The order of the levels of the Hellmann pseudopotential

In the continuum in three dimensions, H = −½∇² + V(r) in atomic units, with V(r) = −1/r + 2e^(−2r)/r. A level's label starts with its number of radial nodes plus ℓ + 1. In what order do the lowest levels come, and how short a proof does each step have?

Bounds are rounded outwards (lower ones down, upper ones up), and each staircase's heights away from the curve that it bounds, sometimes with an extra margin. Gaps between levels come from the printed numbers.

At a fixed energy ε, w = √r times the radial function obeys w″ = Qw in the variable ln r, with Q = (ℓ + ½)² + 2r²(V − ε). By Sturm's theorem its zeros count the sector's levels below ε, and raising Q can only remove zeros. So a staircase above Q can prove that one level is below ε, and a staircase below Q that the next is above. The table lists consecutive levels from a validated integration, with the running number of states, not counting spin. It then gives the gap to the next level, between the middles of their intervals and relative to the lower one's binding energy, a separating ε, and the fewest steps found for the two staircases, with at most 60 each and round radii.

level | E between | states | gap | ε | steps
1s | −0.2821 and −0.2820 | 1 | 57% | −0.17 | 5 + 3
2p | −0.1202 and −0.1201 | 4 | 23% | −0.11 | 16 + 12
2s | −0.09300 and −0.09299 | 5 | 40% | −0.067 | 8 + 3
3d | −0.05551 and −0.05550 | 10 | 2.8% | – | none found
3p | −0.05397 and −0.05396 | 13 | 16% | −0.05 | 25 + 26
3s | −0.04547 and −0.04546 | 14 | 31% | −0.036 | 12 + 3
4f | −0.0312497 and −0.0312496 | 21 | 0.094% | – | none found
4d | −0.0312203 and −0.0312202 | 26 | 2.1% | – | none found
4p | −0.030555 and −0.030554 | 29 | – | – | –

Three of these pairs of staircases are written out below. On a step of height ±k², let a be k times its length in ln r. Then y = w′/w becomes k(y + k tanh a)/(k + y tanh a) for +k², and k(y − k tan a)/(k + y tan a) for −k². A finite first step starts w at y = k, and the last step adds a zero if it's entered with y < −k. A wall is an infinitely high step, which starts w at zero or ends the count. Each row gives the radius where a step ends, its height (proved in interval arithmetic), a, the new y and the zeros so far. The proof itself uses unrounded a and y.

For 2p < −0.11, Q = 2.25 − 2r + 0.22r² + 4r e^(−2r), and a staircase above Q must give at least one zero:
r | height | a | y | zeros
0.86 | 2.41 | – | 1.552 | 0
1.25 | 1.31 | 0.4280 | 1.302 | 0
1.6 | 0.51 | 0.1763 | 1.082 | 0
1.95 | −0.12 | 0.06853 | 0.8715 | 0
2.3 | −0.65 | 0.1331 | 0.6670 | 0
2.65 | −1.09 | 0.1479 | 0.4670 | 0
3.1 | −1.45 | 0.1889 | 0.2205 | 0
3.7 | −1.81 | 0.2380 | −0.1019 | 0
5.4 | −2.12 | 0.5505 | −1.040 | 0
6.3 | −1.61 | 0.1956 | −1.542 | 0
7.2 | −0.74 | 0.1149 | −2.069 | 0
8.3 | 0.81 | 0.1280 | −2.763 | 0
9.7 | 3.56 | 0.2941 | −3.825 | 0
12 | 9.94 | 0.6709 | −6.834 | 0
18 | 37.54 | 2.484 | 7.916 | 1
∞ | wall | – | – | 1

For 2s > −0.11, Q = 0.25 − 2r + 0.22r² + 4r e^(−2r), and a staircase below Q must give at most one zero:
r | height | a | y | zeros
0.37 | 0.24 | – | 0.4899 | 0
0.57 | −0.09 | 0.1296 | 0.3717 | 0
0.77 | −0.5 | 0.2127 | 0.1967 | 0
1 | −0.99 | 0.2601 | −0.06469 | 0
1.25 | −1.5 | 0.2733 | −0.4141 | 0
1.6 | −2.13 | 0.3603 | −1.079 | 0
2.15 | −2.92 | 0.5049 | −3.109 | 0
6.8 | −4.3 | 2.388 | −0.4827 | 1
8.2 | −3.18 | 0.3338 | −1.215 | 1
10 | −1.36 | 0.2314 | −1.975 | 1
13 | 2.24 | 0.3927 | −2.793 | 1
∞ | 11.42 | – | k ≈ 3.379 | 1

For 2s < −0.067, Q = 0.25 − 2r + 0.134r² + 4r e^(−2r), and a staircase above Q must give at least two zeros:
r | height | a | y | zeros
0.77 | 0.4 | – | 0.6325 | 0
1.25 | −0.55 | 0.3593 | 0.2680 | 0
1.85 | −1.63 | 0.5005 | −0.3860 | 0
4.9 | −2.8 | 1.630 | 5.694 | 1
10 | −6.33 | 1.795 | −1.873 | 1
13.5 | −2.32 | 0.4571 | −6.637 | 1
21.5 | 19.2 | 2.039 | 5.172 | 2
∞ | wall | – | – | 2

For 3d > −0.067, Q = 6.25 − 2r + 0.134r² + 4r e^(−2r), and a staircase below Q must give no zeros:
r | height | a | y | zeros
3.5 | 0.9 | – | 0.9487 | 0
14 | −1.22 | 1.531 | −1.187 | 0
∞ | 4.51 | – | k ≈ 2.124 | 0

For 3s < −0.036, Q = 0.25 − 2r + 0.072r² + 4r e^(−2r), and a staircase above Q must give at least three zeros:
r | height | a | y | zeros
0.78 | 0.4 | – | 0.6325 | 0
1.2 | −0.6 | 0.3337 | 0.2837 | 0
1.6 | −1.6 | 0.3639 | −0.1825 | 0
2.1 | −2.5 | 0.4300 | −0.9583 | 0
4.6 | −3.5 | 1.467 | 4.830 | 1
6 | −7.4 | 0.7228 | 0.9472 | 1
8.2 | −9.1 | 0.9423 | −2.237 | 1
19.5 | −11.3 | 2.912 | −1.256 | 2
23 | −7.6 | 0.4551 | −3.353 | 2
27.5 | −0.2 | 0.07991 | −8.480 | 2
40 | 35.5 | 2.232 | 6.799 | 3
∞ | wall | – | – | 3

For 4f > −0.036, Q = 12.25 − 2r + 0.072r² + 4r e^(−2r), and a staircase below Q must give no zeros:
r | height | a | y | zeros
7.4 | 1.39 | – | 1.179 | 0
23.5 | −1.64 | 1.480 | −1.159 | 0
∞ | 5.01 | – | k ≈ 2.238 | 0